4-state Potts chain, with J₁, J₂ and J₄

Each site of an infinite chain has a colour s, which is a, b, c or d. The energy is the sum over i of w = J₁δ(sᵢ₋₁, sᵢ) + J₂δ(sᵢ₋₂, sᵢ) + J₄δ(sᵢ₋₄, sᵢ). Bound the least energy per site, E₀, over all sequences, for (J₁, J₂, J₄) = (−3, 8, 5), (−2, 1, −2) and (7, −4, 4).

The colours are equivalent, so after each step they are renamed in order of first appearance in the state. A sequence is a walk v → v′ on 15 states, the last four symbols, and w(x) is the cost of appending x. For any function u, u(v′) − u(v) telescopes, so E₀ ≥ min [w + u(v′) − u(v)] over all steps. Any cycle's mean cost is an upper bound, and the best u reaches the minimum mean cycle.

For (−3, 8, 5), no step is cheaper than appending b to aaab, so E₀ ≥ −3. Let fₖ(v) = min [w + fₖ₋₁(v′)], with f₀ = 0, be the least cost of k steps from v.

v | w(a) | w(b) | w(c) | w(d) | f₁ | f₂ | f₃ | f₄
aaaa | 10 | 0 | 0 | 0 | 0 | −3 | −3 | −6
aaab | 13 | −3 | 0 | 0 | −3 | −3 | −6 | −6
aaba | 2 | 8 | 0 | 0 | 0 | −3 | −3 | −6
aabb | 5 | 5 | 0 | 0 | 0 | −3 | −3 | −6
aabc | 5 | 8 | −3 | 0 | −3 | −3 | −6 | −6
abaa | 10 | 0 | 0 | 0 | 0 | −3 | −3 | −6
abab | 13 | −3 | 0 | 0 | −3 | −3 | −6 | −6
abac | 13 | 0 | −3 | 0 | −3 | −3 | −6 | −6
abba | 2 | 8 | 0 | 0 | 0 | −3 | −3 | −6
abbb | 5 | 5 | 0 | 0 | 0 | −3 | −3 | −6
abbc | 5 | 8 | −3 | 0 | −3 | −3 | −6 | −6
abca | 2 | 0 | 8 | 0 | 0 | −3 | −3 | −6
abcb | 5 | −3 | 8 | 0 | −3 | −3 | −6 | −6
abcc | 5 | 0 | 5 | 0 | 0 | −3 | −3 | −6
abcd | 5 | 0 | 8 | −3 | −3 | −3 | −6 | −6

Cutting the walk into free pieces of k steps gives E₀ ≥ min fₖ/k = −3, −3/2, −2, −3/2. Karp's algorithm finds the cycle (aabbcc), which gives E₀ ≤ −3/2, leaving gaps of 10%, 0, 3.4%, 0. Gaps are relative to the full range of the energy per site, from the minimum to the maximum mean cycle, 29/2. Take u = min [fₖ + (3/2)k] over k = 0 to 4. Then no excess Δ = w + u(v′) − u(v) + 3/2 is negative:

v | u | Δ(a) | Δ(b) | Δ(c) | Δ(d)
aaaa | 0 | 23/2 | 0 | 0 | 0
aaab | −3/2 | 16 | 0 | 3/2 | 3/2
aaba | 0 | 7/2 | 8 | 0 | 0
aabb | 0 | 13/2 | 13/2 | 0 | 0
aabc | −3/2 | 8 | 19/2 | 0 | 3/2
abaa | 0 | 23/2 | 3/2 | 0 | 0
abab | −3/2 | 29/2 | 0 | 3/2 | 3/2
abac | −3/2 | 29/2 | 3 | 0 | 3/2
abba | 0 | 7/2 | 19/2 | 0 | 0
abbb | 0 | 5 | 13/2 | 0 | 0
abbc | −3/2 | 13/2 | 11 | 0 | 3/2
abca | 0 | 7/2 | 3/2 | 8 | 0
abcb | −3/2 | 13/2 | 0 | 19/2 | 3/2
abcc | 0 | 5 | 3/2 | 13/2 | 0
abcd | −3/2 | 13/2 | 3 | 19/2 | 0

Δ vanishes along abbc → aabb → abbc, which repeats (aabbcc), so E₀ = J₁/2 = −3/2. In all, 3 steps on 2 states lie on such cycles. The largest eigenvalue of their adjacency matrix is the root 1.4142 of x² − 2, whose logarithm, 0.347, is the residual entropy per site. Now vary J₂ alone. As E₀ is concave, certificates at the crossings and limits (not shown) prove the whole table.

a ground state | E₀ | range
(a) | 2 + J₂ | J₂ ≤ −17/2
(aaaabbbb) | (2J₂ − 9)/4 | −17/2 ≤ J₂ ≤ 3/2
(aabbcc) | −3/2 | J₂ ≥ 3/2

For (−2, 1, −2), no step is cheaper than appending a to aaba, so E₀ ≥ −2 − 2 = −4.

v | w(a) | w(b) | w(c) | w(d) | f₁ | f₂ | f₃ | f₄
aaaa | −3 | 0 | 0 | 0 | −3 | −6 | −9 | −12
aaab | −1 | −2 | 0 | 0 | −2 | −5 | −8 | −10
aaba | −4 | 1 | 0 | 0 | −4 | −7 | −9 | −11
aabb | −2 | −1 | 0 | 0 | −2 | −6 | −8 | −12
aabc | −2 | 1 | −2 | 0 | −2 | −6 | −8 | −10
abaa | −3 | 0 | 0 | 0 | −3 | −5 | −7 | −10
abab | −1 | −2 | 0 | 0 | −2 | −5 | −7 | −9
abac | −1 | 0 | −2 | 0 | −2 | −4 | −6 | −8
abba | −4 | 1 | 0 | 0 | −4 | −6 | −10 | −12
abbb | −2 | −1 | 0 | 0 | −2 | −4 | −7 | −10
abbc | −2 | 1 | −2 | 0 | −2 | −4 | −8 | −10
abca | −4 | 0 | 1 | 0 | −4 | −6 | −8 | −10
abcb | −2 | −2 | 1 | 0 | −2 | −5 | −7 | −9
abcc | −2 | 0 | −1 | 0 | −2 | −4 | −6 | −10
abcd | −2 | 0 | 1 | −2 | −2 | −4 | −6 | −8

So E₀ ≥ min fₖ/k = −4, −7/2, −10/3, −3. Karp's algorithm finds the cycle (a), which gives E₀ ≤ −3, leaving gaps of 29%, 14%, 9.5%, 0. Gaps are relative to the full range, 7/2. Take u = min [fₖ + 3k] over k = 0 to 4. Then no excess Δ = w + u(v′) − u(v) + 3 is negative:

v | u | Δ(a) | Δ(b) | Δ(c) | Δ(d)
aaaa | 0 | 0 | 3 | 3 | 3
aaab | 0 | 1 | 1 | 3 | 3
aaba | −1 | 0 | 5 | 4 | 4
aabb | 0 | 0 | 2 | 3 | 3
aabc | 0 | 0 | 4 | 1 | 3
abaa | 0 | 0 | 2 | 3 | 3
abab | 0 | 2 | 1 | 3 | 3
abac | 0 | 2 | 2 | 1 | 3
abba | −1 | 0 | 4 | 4 | 4
abbb | 0 | 1 | 2 | 3 | 3
abbc | 0 | 1 | 3 | 1 | 3
abca | −1 | 0 | 3 | 5 | 4
abcb | 0 | 1 | 1 | 4 | 3
abcc | 0 | 1 | 2 | 2 | 3
abcd | 0 | 1 | 2 | 4 | 1

Δ vanishes along aaaa → aaaa, which repeats (a), so E₀ = J₁ + J₂ + J₄ = −3. The only other such cycle, (aabb), shares no state with it, so there is no residual entropy. Now vary J₂ alone.

a ground state | E₀ | range
(a) | J₂ − 4 | J₂ ≤ 1
(aabb) | −3 | J₂ ≥ 1

For (7, −4, 4), no step is cheaper than appending b to aaba, so E₀ ≥ −4.

v | w(a) | w(b) | w(c) | w(d) | f₁ | f₂ | f₃ | f₄
aaaa | 7 | 0 | 0 | 0 | 0 | 0 | −4 | −8
aaab | 0 | 7 | 0 | 0 | 0 | −4 | −8 | −8
aaba | 11 | −4 | 0 | 0 | −4 | −4 | −4 | −8
aabb | 4 | 3 | 0 | 0 | 0 | −4 | −8 | −8
aabc | 4 | −4 | 7 | 0 | −4 | −8 | −8 | −8
abaa | 7 | 0 | 0 | 0 | 0 | −4 | −8 | −8
abab | 0 | 7 | 0 | 0 | 0 | 0 | −4 | −8
abac | 0 | 0 | 7 | 0 | 0 | −4 | −8 | −8
abba | 11 | −4 | 0 | 0 | −4 | −8 | −8 | −8
abbb | 4 | 3 | 0 | 0 | 0 | 0 | −4 | −8
abbc | 4 | −4 | 7 | 0 | −4 | −8 | −8 | −8
abca | 11 | 0 | −4 | 0 | −4 | −8 | −8 | −8
abcb | 4 | 7 | −4 | 0 | −4 | −4 | −4 | −8
abcc | 4 | 0 | 3 | 0 | 0 | −4 | −8 | −8
abcd | 4 | 0 | −4 | 7 | −4 | −8 | −8 | −8

So E₀ ≥ min fₖ/k = −4, −4, −8/3, −2. Karp's algorithm finds the cycle (ababcacabcbc), which gives E₀ ≤ −2, leaving gaps of 21%, 21%, 7.0%, 0. Gaps are relative to the full range, 19/2. Take u = min [fₖ + 2k] over k = 0 to 4. Then no excess Δ = w + u(v′) − u(v) + 2 is negative:

v | u | Δ(a) | Δ(b) | Δ(c) | Δ(d)
aaaa | 0 | 9 | 0 | 0 | 0
aaab | −2 | 2 | 9 | 0 | 0
aaba | −2 | 13 | 0 | 2 | 2
aabb | −2 | 4 | 7 | 0 | 0
aabc | −4 | 6 | 0 | 11 | 2
abaa | −2 | 11 | 0 | 0 | 0
abab | 0 | 2 | 7 | 0 | 0
abac | −2 | 2 | 0 | 9 | 0
abba | −4 | 15 | 0 | 2 | 2
abbb | 0 | 4 | 5 | 0 | 0
abbc | −4 | 6 | 0 | 11 | 2
abca | −4 | 15 | 2 | 0 | 2
abcb | −2 | 6 | 9 | 0 | 2
abcc | −2 | 4 | 0 | 7 | 0
abcd | −4 | 6 | 2 | 0 | 11

Δ vanishes along abac → abca → abcb → abab → abac, which repeats (ababcacabcbc), so E₀ = J₂/2 = −2. Other cycles, such as (ababcdcd), have no excess either. In all, 7 steps on 5 states lie on such cycles. The largest eigenvalue of their adjacency matrix is the root 1.4142 of x² − 2, whose logarithm, 0.347, is the residual entropy per site. Now vary J₂ alone.

a ground state | E₀ | range
(ab) | 4 + J₂ | J₂ ≤ −8
(ababcacabcbc) | J₂/2 | −8 ≤ J₂ ≤ 0
(abc) | 0 | J₂ ≥ 0